The Neumann gap of a polyomino of 17 squares

· A B C ·
· D E F G
H I J · K
L M N · ·
O P Q · ·

With ∂ψ/∂n = 0 on the boundary of these 17 unit squares, the continuum −∇² has λ₁ = 0. Bound λ₂. Does the Payne–Weinberger bound for convex regions survive?

Bounds are rounded outwards (lower ones down, upper ones up). Widths and ratios come from the printed bounds.

Let m be the mean of ψ on a square. Over adjacent pairs, Σ(m − m′)² ≤ ∫|∇ψ|², and the variance within the squares is at most ∫|∇ψ|²/π². Adding the variances between and within them gives 1/λ₂ ≤ 1/a + 1/π², where a is the gap of the squares' graph Laplacian.

Dropping AD, CF, DI, LM, MN, OP and PQ leaves a tree. Join every pair of squares by its path. By Cauchy–Schwarz, 17/a is at most the largest total length of the paths through one link.

link | smaller side | sizes | each side's summed distances to it | total length
EJ | ABCDEFGK | 8, 9 | 12, 18 | 8×9 + 9×12 + 8×18 = 324
IJ | HILMOP | 6, 11 | 9, 23 | 6×11 + 11×9 + 6×23 = 303
HI | HLO | 3, 14 | 3, 37 | 3×14 + 14×3 + 3×37 = 195
EF | FGK | 3, 14 | 3, 33 | 3×14 + 14×3 + 3×33 = 183
BE | ABC | 3, 14 | 2, 34 | 3×14 + 14×2 + 3×34 = 172
HL | LO | 2, 15 | 1, 51 | 2×15 + 15×1 + 2×51 = 147
FG | GK | 2, 15 | 1, 47 | 2×15 + 15×1 + 2×47 = 139
IM | MP | 2, 15 | 1, 40 | 2×15 + 15×1 + 2×40 = 125
JN | NQ | 2, 15 | 1, 35 | 2×15 + 15×1 + 2×35 = 115
LO | O | 1, 16 | 0, 66 | 16 + 66 = 82
GK | K | 1, 16 | 0, 62 | 16 + 62 = 78
MP | P | 1, 16 | 0, 55 | 16 + 55 = 71
NQ | Q | 1, 16 | 0, 50 | 16 + 50 = 66
AB | A | 1, 16 | 0, 49 | 16 + 49 = 65
BC | C | 1, 16 | 0, 49 | 16 + 49 = 65
DE | D | 1, 16 | 0, 38 | 16 + 38 = 54

So a ≥ 17/324 and λ₂ ≥ 0.0521. The full Laplacian has the diagonal (2, 3, 2, 3, 4, 3, 2, 2, 4, 3, 1, 3, 4, 3, 2, 3, 2). With 0.173 taken off it, the pivots are 1.83, 2.28, 1.39, 2.11, 2.43, 1.26, 1.03, 1.83, 2.36, 0.808, −0.783, 2.18, 2.87, 2.13, 1.25, 1.21, 0.013. Only K's is negative, so a > 0.173 and λ₂ ≥ 0.170. From above, try a bilinear ψ with these corner values:

  ·   7   8  12  14   ·
  ·   4   6  11  16  21
−10  −5   0   6  20  22
−11 −10  −7  −6  24  23
−14 −14 −13 −12   ·   ·
−15 −15 −15 −14   ·   ·

Summed from A to Q, ∫|∇ψ|² = (52 + 136 + 84 + 420 + 364 + 624 + 120 + 124 + 316 + 640 + 48 + 76 + 178 + 222 + 6 + 16 + 30)/6 = 576, ∫ψ² = (1432 + 3148 + 6360 + 264 + 1372 + 6612 + 14100 + 2974 + 1246 + 424 + 17844 + 5440 + 4444 + 3360 + 7572 + 7318 + 6576)/36 = 5027/2 and ∫ψ = −1/4. Without its mean, ψ gives λ₂ ≤ 0.230. On triangles of diameter h, Crouzeix–Raviart elements with Liu's correction, and conforming linear ones, give these lower and upper bounds:

h | edges | lower | upper | width/upper | time
1 | 113 | 0.188 | 0.232 | 19% | 10 ms
1/2 | 430 | 0.200 | 0.218 | 8.3% | 30 ms
1/4 | 1676 | 0.2052 | 0.2117 | 3.1% | 60 ms
1/8 | 6616 | 0.2071 | 0.2097 | 1.2% | 0.4 s (also bounding λ₃ to λ₆)

The farthest corners are 4 apart across and 5 in height. For a convex region, Payne and Weinberger would give λ₂ ≥ π²/41 ≥ 0.2407. Here that is false: it is 1.15 times the upper bound 0.2097, and the bilinear trial state already refutes it.